Consistent marginals for the spin-(1, ½) Heisenberg chain with three-site exchange

Each cell n ∈ ℤ has spins aₙ and bₙ of lengths 1 and ½ (ħ = 1), and

H = Σₙ [aₙ·bₙ + bₙ·aₙ₊₁ − 0.25 {bₙ·aₙ₊₁, aₙ₊₁·bₙ₊₁}],

where braces are an anticommutator. Bound the ground-state energy per cell, e, by requiring a cluster's density matrix to look translation invariant.

Gaps and percentages come from the printed, rounded numbers, unless stated otherwise.

On the consecutive sites a₁, b₁, a₂, b₂, a₃ (written a₁…a₃), sharing each term equally among its copies gives

K = (1/2) (a₁·b₁ + a₂·b₂ + b₁·a₂ + b₂·a₃) − (1/4) {b₁·a₂, a₂·b₂},

whose translates add up to H. The lowest sectors of K begin at −1.599 for total spin 0 (4 multiplets), −1.670 for 1 (9) and −1.7746 for 2 (8). The lowest is a root of 2048λ⁴ + 2816λ³ − 2336λ² − 1364λ + 363. So e ≥ −1.7746 (bounds are verified and rounded outwards). Averaged over translations, the true state has the same reduced density matrix (marginal) on a₁b₁a₂ and a₂b₂a₃, and minimizing ⟨K⟩ under that condition raises the bound to −1.71521. To see what matters, each row below requires one more operator to have the same mean on all its copies in the cluster. Each was picked for its gain and simplicity, from up to 13 tried at that step.

operator | copies' means in the previous optimal density matrix | e ≥ | part of the full gain so far | lost if only this row is dropped (from unrounded values)
aₙ·bₙ | −0.54, −0.87 | −1.7305 | 74% | 36%
{bₙ·aₙ, aₙ·aₙ₊₁} (anticommutator) | −1.45, −1.29 | −1.7207 | 91% | 24%
aₙ·aₙ₊₁ | 0.876, 0.921 | −1.7158 | 99% | 8%

The multipliers of these conditions add terms that cancel between translates. Rounded, they give the certificate

K′ = 0.7 a₁·b₁ + 0.3 a₂·b₂ + 0.5 b₁·a₂ + 0.5 b₂·a₃ − 0.25 {b₁·a₂, a₂·b₂} − 0.15 {b₁·a₁, a₁·a₂} + 0.15 {b₂·a₂, a₂·a₃} − 0.2 a₁·a₂ + 0.2 a₂·a₃.

The lowest sectors of K′ begin at −1.671 for total spin 0, −1.691 for 1 and −1.7166 for 2. So e ≥ −1.7166. The last row's −1.7158 uses the multipliers before rounding, and the full −1.71521 uses all the conditions, in separate certificates.

On a₁…b₃, equal shares give −1.8663, and equal marginals on a₁…b₂ and a₂…b₃ give −1.7008.

operator | copies' means in the previous optimal density matrix | e ≥ | part of the full gain so far | lost if only this row is dropped (from unrounded values)
aₙ·bₙ | −0.55, −0.55, −0.99 | −1.7202 | 88% | 83%
aₙ·bₙ₊₁ | −0.33, −0.53 | −1.7153 | 91% | 10%
aₙ·aₙ₊₁ | 0.91, 0.83 | −1.7022 | 99% | 8%

Rounded, the multipliers of these conditions give

K″ = 0.6 a₁·b₁ + 0.45 a₂·b₂ − 0.05 a₃·b₃ + 0.5 b₁·a₂ + 0.5 b₂·a₃ − 0.125 {b₁·a₂, a₂·b₂} − 0.125 {b₂·a₃, a₃·b₃} + 0.15 a₁·b₂ − 0.15 a₂·b₃ + 0.2 a₁·a₂ − 0.2 a₂·a₃.

The lowest sectors of K″ begin at −1.682 for total spin ½, −1.703 for 3/2 and −1.7114 for 5/2. So e ≥ −1.7114. The last row's −1.7022 uses the multipliers before rounding, and the full −1.7008 uses all the conditions, in separate certificates.

Matrix-product states of bond dimension χ give e ≤ −1.6878 (χ = 2), −1.69288 (χ = 4) and −1.69306 (χ = 8 to 32). The best product state found has −1.12500, so the correlation energy is about 0.56806. The table's three lower bounds impose no condition, equal means for the terms of H, and equal marginals. The gap from the third to −1.69306 is given relative to the correlation energy.

best cluster tried of each length | states | no condition | terms of H | marginals | gap | time
b₁a₂b₂ | 12 | −2.5 | −2.5 | −2.5 | 142% | 0.4 s
a₁…b₂ | 36 | −2.075 | −1.751 | −1.751 | 10% | 0.06 s
a₁…a₃ | 108 | −1.7746 | −1.7301 | −1.71521 | 3.9% | 0.1 s
a₁…b₃ | 216 | −1.8663 | −1.719 | −1.7008 | 1.4% | 0.1 s
a₁…a₄ | 648 | −1.727 | −1.711 | −1.6949 | 0.32% | 0.3 s
a₁…b₄ | 1296 | −1.811 | −1.708 | −1.6947 | 0.29% | 0.4 s
a₁…a₅ | 3888 | −1.7158 | −1.704 | −1.69344 | 0.067% | 7 s

Hence −1.69344 ≤ e ≤ −1.69306. The lower bound comes from the marginals on a₁…a₅, by a separate certificate that is not printed. On a₁…a₅, operators outside H close 97% of the gap left at −1.704.

uncertified mean | optimum on 5 spins | on 9 | trial state
aₙ·bₙ | −0.731 | −0.724 | −0.724
bₙ·aₙ₊₁ | −0.731 | −0.724 | −0.724
{bₙ·aₙ₊₁, aₙ₊₁·bₙ₊₁} | 1.015 | 0.981 | 0.982
{bₙ·aₙ, aₙ·aₙ₊₁} | −1.349 | −1.293 | −1.290
aₙ·aₙ₊₁ | 0.876 | 0.829 | 0.826

With coefficient g on O = {bₙ·aₙ₊₁, aₙ₊₁·bₙ₊₁}, equal marginals within a₁…b₄ and freshly optimized trial states with χ ≤ 16 give:

g | e ≥ | e ≤ | product state | gap | ⟨O⟩ at the optimum | in the trial state
−0.125 | −1.5736 | −1.5718 | −1.0625 | 0.35% | 0.956 | 0.957
−0.25 | −1.6947 | −1.69306 | −1.12500 | 0.29% | 0.981 | 0.982
−0.375 | −1.8187 | −1.8169 | −1.1875 | 0.29% | 1.001 | 1.000
−0.5 | −1.9448 | −1.9428 | −1.2500 | 0.29% | 1.017 | 1.014
−0.75 | −2.2023 | −2.1991 | −1.3750 | 0.39% | 1.041 | 1.035